Forces and potentials from energy bounds for ¹Σg⁺, ³Σu⁺ and ¹Σu⁺ in two electrons on four charges 3/4 (line with spacings R, 3R/2 and R, R = 2.5 bohr)

Two electrons move in the continuum around fixed point charges: X(1), X(2), X(3) and X(4) lie on a line in that order, with spacings R, 3R/2 and R, where R = 2.5. In atomic units Ĥ = h₁ + h₂ + 1/r₁₂, with h = −∇²/2 − (3/4)/r_X(1) − (3/4)/r_X(2) − (3/4)/r_X(3) − (3/4)/r_X(4). Energies omit the Coulomb energy among the centres, 2·(9/16)/2.5 + (9/16)/3.75 + 2·(9/16)/6.25 + (9/16)/8.75 ≈ 0.844. The point group is D∞h, of whose rotations about the z axis only multiples of 45° are used to sort the states. In each of the sectors ¹Σg⁺ (totally symmetric), ³Σu⁺ (transforming like z) and ¹Σu⁺, the levels are E₀ ≤ E₁ ≤ …, with each multiplet counted once. What does an enclosure of E₀ prove about the exact state?

Bounds are rounded outwards (lower ones and ρ down, upper ones up), and the factor 2λ + 2c − s is rounded up. Relative widths come from the printed numbers.

Certified lower bounds on the levels of h include −0.9391 (1σg), −0.8762 (1σu), −0.6683 (2σg) and −0.5545 (2σu). Their sums bound the levels of Ĥ, as the repulsion is positive. Bazley's projection, 1/r₁₂ ≥ (Q r₁₂ Q)⁻¹ with Q spanned by the pairs of 26 orbitals, restores part of it:

sector | some low configurations without repulsion | Bazley's E₀ ≥ | Bazley's E₁ ≥
¹Σg⁺ | (1σg)² −1.8782, (1σu)² −1.7524, 1σg 2σg −1.6074 | −1.6347 | −1.4160
³Σu⁺ | 1σg 1σu −1.8153, 1σu 2σg −1.5445, 1σg 2σu −1.4936 | −1.6274 | −1.3434
¹Σu⁺ | 1σg 1σu −1.8153, 1σu 2σg −1.5445, 1σg 2σu −1.4936 | −1.4401 | −1.3078

A normalized ψ of K correlated Gaussians has λ = ⟨Ĥ⟩ and r = (Ĥ − λ)ψ. Even with half its kinetic energy, h is certified to stay above −1.35. So with T the electrons' kinetic energy and any s > 0, Ĥ + c ≥ (T + s)/2 for c = 2.7 + s/2. Given ρ ≤ E₁ and μ ≥ ⟨r|(Ĥ + c)⁻¹|r⟩, the weighted Temple inequality bounds λ − E₀ by ε = μ(ρ + c)/(ρ − λ). Where Bazley's bound on E₀ is closer, ε is the distance to that. The part χ of ψ orthogonal to the exact state lies above ρ and has ⟨χ|Ĥ − E₀|χ⟩ ≤ ε, so ‖χ‖² ≤ b = ε/(ρ − λ) and ⟨χ|T|χ⟩ ≤ τ = 2ε + (2λ + 2c − s)b. By hydrogen's inequality ⟨χ|1/r|χ⟩ ≤ ‖χ‖‖∇χ‖, its 1/r₁₂ is at most √(bτ), and its Σ1/r over both electrons twice that. For an operator A ≥ 0, √⟨A⟩ obeys the triangle inequality, so the exact mean lies between the two values (√⟨ψ|A|ψ⟩ ± √⟨χ|A|χ⟩)², once the larger is divided by 1 − b. Each step is rounded outwards, with μ covering the rounding of λ, and each ± has one more unit in its last digit for the rounding of the root before it.

¹Σg⁺ has ρ = −1.416, s = 0.5 and c = 2.95. Some smaller bases give:

K | λ | μ | ε | b | τ | √(T in ψ) ± √τ | exact T
32 | −1.63204 | 0.000522 | 0.00266 | 0.0124 | 0.0319 | 0.829 ± 0.180 | [0.42, 1.04]
64 | −1.632229 | 6.38×10⁻⁵ | 0.000453 | 0.00210 | 0.00540 | 0.8288 ± 0.0736 | [0.57, 0.82]
128 | −1.6322493 | 5.28×10⁻⁶ | 0.0000375 | 0.000174 | 0.000448 | 0.8288 ± 0.0213 | [0.652, 0.723]

At K = 256 (52 s), λ = −1.63225097 and μ = 4.98×10⁻⁷. Rounding up, ε = 0.00000354, b = 0.00000354/0.21625097 = 1.64×10⁻⁵, τ = 2·0.00000354 + 2.14·1.64×10⁻⁵ = 4.22×10⁻⁵ and √(bτ) = 2.64×10⁻⁵.

A | mean in ψ | its root ± √(bound in χ) | exact mean | relative width
T | 0.686890 | 0.82879 ± 0.00651 | [0.676, 0.698] | 3.2%
1/r₁₂ | 0.187195 | 0.43266 ± 0.00515 | [0.1827, 0.1917] | 4.8%
Σ1/r_X(1) | 0.747780 | 0.86474 ± 0.00728 | [0.735, 0.761] | 3.5%
Σ1/r_X(2) | 0.923111 | 0.96079 ± 0.00728 | [0.909, 0.938] | 3.1%

³Σu⁺ has ρ = −1.344, s = 0.5 and c = 2.95. Some smaller bases give:

K | λ | μ | ε | b | τ | √(T in ψ) ± √τ | exact T
32 | −1.62567 | 0.000347 | 0.00173 | 0.00615 | 0.0167 | 0.846 ± 0.131 | [0.51, 0.97]
64 | −1.625797 | 3.69×10⁻⁵ | 0.000211 | 0.000749 | 0.00204 | 0.8457 ± 0.0453 | [0.64, 0.80]
128 | −1.6258102 | 2.51×10⁻⁶ | 0.0000144 | 5.11×10⁻⁵ | 0.000139 | 0.8457 ± 0.0119 | [0.695, 0.736]

At K = 256 (51 s), λ = −1.62581101 and μ = 3.78×10⁻⁷. Rounding up, ε = 0.00000216, b = 0.00000216/0.28181101 = 7.67×10⁻⁶, τ = 2·0.00000216 + 2.15·7.67×10⁻⁶ = 2.09×10⁻⁵ and √(bτ) = 1.27×10⁻⁵.

A | mean in ψ | its root ± √(bound in χ) | exact mean | relative width
T | 0.715182 | 0.84568 ± 0.00459 | [0.707, 0.723] | 2.2%
1/r₁₂ | 0.175833 | 0.41932 ± 0.00358 | [0.1728, 0.1789] | 3.5%
Σ1/r_X(1) | 0.765347 | 0.87484 ± 0.00505 | [0.756, 0.775] | 2.5%
Σ1/r_X(2) | 0.912536 | 0.95527 ± 0.00505 | [0.902, 0.923] | 2.3%

¹Σu⁺ has ρ = −1.308, s = 0.5 and c = 2.95. Some smaller bases give:

K | λ | μ | ε | b | τ | √(T in ψ) ± √τ | exact T
32 | −1.4301 | 0.00143 | 0.0100 | 0.0820 | 0.229 | 0.803 ± 0.480 | [0.1, 1.8]
64 | −1.43072 | 0.000173 | 0.00232 | 0.0190 | 0.0529 | 0.804 ± 0.231 | [0.32, 1.10]
128 | −1.430781 | 1.57×10⁻⁵ | 0.000210 | 0.00172 | 0.00479 | 0.8041 ± 0.0694 | [0.53, 0.77]

At K = 256 (52 s), λ = −1.4307865 and μ = 1.48×10⁻⁶. Rounding up, ε = 0.0000198, b = 0.0000198/0.1227865 = 0.000162, τ = 2·0.0000198 + 2.54·0.000162 = 0.000452 and √(bτ) = 0.000271.

A | mean in ψ | its root ± √(bound in χ) | exact mean | relative width
T | 0.64658 | 0.8041 ± 0.0214 | [0.612, 0.682] | 11%
1/r₁₂ | 0.26461 | 0.5144 ± 0.0166 | [0.247, 0.283] | 14%
Σ1/r_X(1) | 0.70907 | 0.8421 ± 0.0234 | [0.670, 0.750] | 11%
Σ1/r_X(2) | 0.85225 | 0.9232 ± 0.0234 | [0.809, 0.897] | 10%

The total energy E is E₀ ∈ [λ − ε, λ] plus the centres' own [0.8442, 0.8443]. The virial theorem gives the force on a uniform stretch, −R dE/dR = E + ⟨T⟩:

state | E | E + ⟨T⟩ | dE/dR | the frame tends to
¹Σg⁺ | [−0.7881, −0.7879] | [−0.1121, −0.0899] | [0.0359, 0.0449] | shrink
³Σu⁺ | [−0.7817, −0.7815] | [−0.0747, −0.0585] | [0.0234, 0.0299] | shrink
¹Σu⁺ | [−0.5867, −0.5864] | [0.0253, 0.0956] | [−0.039, −0.010] | expand

The exact means are ordered (with chains of overlapping ones in braces) as follows.
T: {¹Σu⁺, ¹Σg⁺} < ³Σu⁺
1/r₁₂: ³Σu⁺ < ¹Σg⁺ < ¹Σu⁺
Σ1/r_X(1): {¹Σu⁺, ¹Σg⁺, ³Σu⁺}, where ¹Σu⁺ lies below ³Σu⁺
Σ1/r_X(2): ¹Σu⁺ < {³Σu⁺, ¹Σg⁺}